Weighted cluster bounds for the Kondo lattice model on the square lattice at n = 5/8

Spin-½ electrons move on an infinite two-dimensional lattice. Each site i also has a localized spin ½, labelled i′. The bond vectors, in the lattice basis, are (1,0), (0,1). Each site has four bonds.

  H = −Σ_bonds t T_ij + Σ_sites J_K S_i·S_i′,

with T_ij = Σ_σ (c†_iσ c_jσ + h.c.), n_i = n_i↑ + n_i↓ and S_i the spin at i. Here t = 1 and J_K = −4. There are n = 5/8 electrons per site, and e is the ground-state energy per site. How well do clusters of 2 to 6 sites, and stars, bound e from below?

Bounds are rounded outwards (lower ones down, upper ones up), and levels are rounded down unless marked “about”. Unless stated otherwise, gaps and percentages come from the printed numbers.

Single bonds. Sharing each site's terms equally among its bonds writes H as a sum of two-site operators h.
  2 per cell: h = −T_12 − (S_1·S_1′ + S_2·S_2′). With N = 0 to 4 electrons the lowest levels are 0, −1.25, −2.1237, −1.25 and 0.
A bond holds N = 5/4 on average, and the cheapest mixture has N = 1 and 2, with weights 3/4 and 1/4, so e ≥ 2 × [3/4 × (−1.25) + 1/4 × (−2.1237)] ≥ −2.9369.

Stars. Give each site its own terms, with μ = −1.2, and half of each of its bonds. Its neighbours then enter through a single orbital 2, with hopping ½√(Σt²).
  Σt² = 4 × 1², so h = −T_12 − 4 S_1·S_1′ + 1.2 n_1, with lowest levels 0, 0.1 − 0.1√101 ≥ −0.9050, −1.4031, 1.3 − 0.1√221 ≥ −0.1867 and 2.4 for N = 0 to 4.
So e ≥ −1.4031 − 1.2 × 0.625 = −2.1531.

Upper bounds come from trial states. Uncorrelated sites, filled at random so as to minimize just the on-site terms, have energy −0.625. A Fermi sea among frozen local spins (hardly any net spin) gives e ≤ −1.6694. Separate strips holding 3/4 of the bonds, in matrix-product states of bond dimension 50, give e ≤ −1.5558. A gap is the distance from a lower bound to −1.6694, relative to the energy −0.625 + 1.6694 = 1.0444 gained over the uncorrelated sites.

Anderson's clusters. Averaging a ground state over the lattice's symmetries keeps its energy and gives equivalent terms equal means. So if a cluster operator h has the same total coefficient, for each type of term, as one cell of H − μ Σ n_i, then e − 0.625μ = ⟨h⟩, which is at least the lowest level λ of h over all sectors of particle number and Sᶻ. Each bound has its own best μ, and a cluster's means refer to a mixture of the lowest states of h with the right density. The table gives the lower bound on e when each total is shared equally, and when the shares are optimized. Sites are named by position, so 10 is the site at (1,0).
row | sites | shape | bonds | largest sector | equal weights | optimized | gap | seconds
(a) | 00 01 10 | path | 2 | 56 | −2.8598 | −2.7257 | 101% | <0.1
(b) | 00 01 10 11 | 4-ring | 4 | 346 | −2.3039 | −2.3039 | 61% | <0.1
(c) | 00 01 02 11 | star | 3 | 346 | −2.5671 | −2.3898 | 69% | 0.2
(d) | 00 01 02 10 11 | 4-ring, one dangling site | 5 | 2252 | −2.3128 | −2.2223 | 53% | 2
(e) | 01 10 11 12 21 | star | 4 | 2252 | −2.3218 | −2.1372 | 45% | 2
(f) | 00 01 02 10 11 12 | two 4-rings | 7 | 15184 | −2.1628 | −2.0981 | 41% | 42
(g) | 01 02 10 11 12 21 | 4-ring, two dangling sites | 6 | 15184 | −2.2849 | −2.1123 | 42% | 44
With equal weights (d) and (e) each lose to some smaller cluster. Optimized, (e) with 5 sites beats every equal-weight row. At equal size, optimized (e) beats (d) despite having fewer bonds.

Number the sites as listed, from 1. Row (a) has bonds 12 13. Its optimized weights, at μ = −3.58, round to
  h = −2(T_12 + T_13)/2 − 2.69 S_1·S_1′ − 1.31(S_2·S_2′ + S_3·S_3′)/2 + 1.92 n_1 + 1.66(n_2 + n_3)/2.
With 0, 1, 2, … electrons the lowest levels are about 0.00, −0.487, −0.488, 0.21, 1.20, 3.74, 7.16. The proved minimum gives e ≥ −0.4883 − 3.58 × 0.625 = −2.7258. A separate certificate, not shown, has less rounded coefficients, and its own minimum over all particle numbers gives −2.7257.

Row (c) has bonds 12 23 24. Its optimized weights, at μ = −1.46, round to
  h = −2(T_12 + T_23 + T_24)/3 − 1.22(S_1·S_1′ + S_3·S_3′ + S_4·S_4′)/3 − 2.78 S_2·S_2′ + 0.28(n_1 + n_3 + n_4)/3 + 1.18 n_2.
The levels are about 0.00, −0.94, −1.477, −1.477, −1.469, −1.28, −1.08, 0.46, 2.92. The proved minimum gives e ≥ −1.4773 − 1.46 × 0.625 = −2.3898.

Row (d) has bonds 12 14 23 25 45. Its optimized weights, at μ = −1.22, round to
  h = −1.04(T_12 + T_25)/2 − 0.62(T_14 + T_45)/2 − 0.34 T_23 − 1.53(S_1·S_1′ + S_5·S_5′)/2 − 1.9 S_2·S_2′ − 0.57 S_4·S_4′ + 0.28(n_1 + n_5)/2 + 0.66 n_2 + 0.08 n_3 + 0.2 n_4.
The levels are about 0.00, −0.85, −1.414, −1.460, −1.460, −1.458, −1.16, −0.86, −0.38, 0.78, 2.44. The proved minimum gives e ≥ −1.4599 − 1.22 × 0.625 = −2.2224. A separate certificate with less rounded coefficients gives −2.2223.

Row (e) has bonds 13 23 34 35. In its certificate, at μ = −1.33, h is the sum over rows of the coefficient times the average of the operators.
operators | equal share | mean at equal shares (uncertified) | optimized coefficient, rounded
S_i·S_i′, total −4:
  S_1·S_1′, S_2·S_2′, S_4·S_4′, S_5·S_5′ | 4/5 | 0.11 | −1.02
  S_3·S_3′ | 1/5 | 0.06 | −2.98
n_i, total 1.33:
  n_1, n_2, n_4, n_5 | 4/5 | 0.54 | 0.24
  n_3 | 1/5 | 0.95 | 1.09
The terms that leave no choice add −2(T_13 + T_23 + T_34 + T_35)/4.
The levels are about 0.00, −0.84, −1.305, −1.306, −1.306, −1.304, −1.18, −1.06, −0.94, 0.36, 2.66. The proved minimum gives e ≥ −1.3063 − 1.33 × 0.625 ≥ −2.1376. A separate certificate with less rounded coefficients gives −2.1372. Equal weights let ⟨n_3⟩ exceed ⟨n_1⟩ by 0.41, and the optimum brings both to about 0.63.

Reweighting (e) gains 0.1846, or 28% of its gap at equal weights. By the unrounded bounds of separate runs, reweighting only n_i gives 59% of that gain and only S_i·S_i′ gives 10%.

The gap 0.4678 of (e) splits among the terms of H by the difference of their uncertified means:
term | coefficient per site | mean in the bound | in the best trial state | part of the gap
T_ij | −2 | 0.8656 | 0.6591 | 0.413
S_i·S_i′ | −4 | 0.1015 | 0.0878 | 0.055

Result: −2.0981 ≤ e ≤ −1.6694, a gap of 41%. The lower bound comes from row (f), by a separate certificate that is not shown.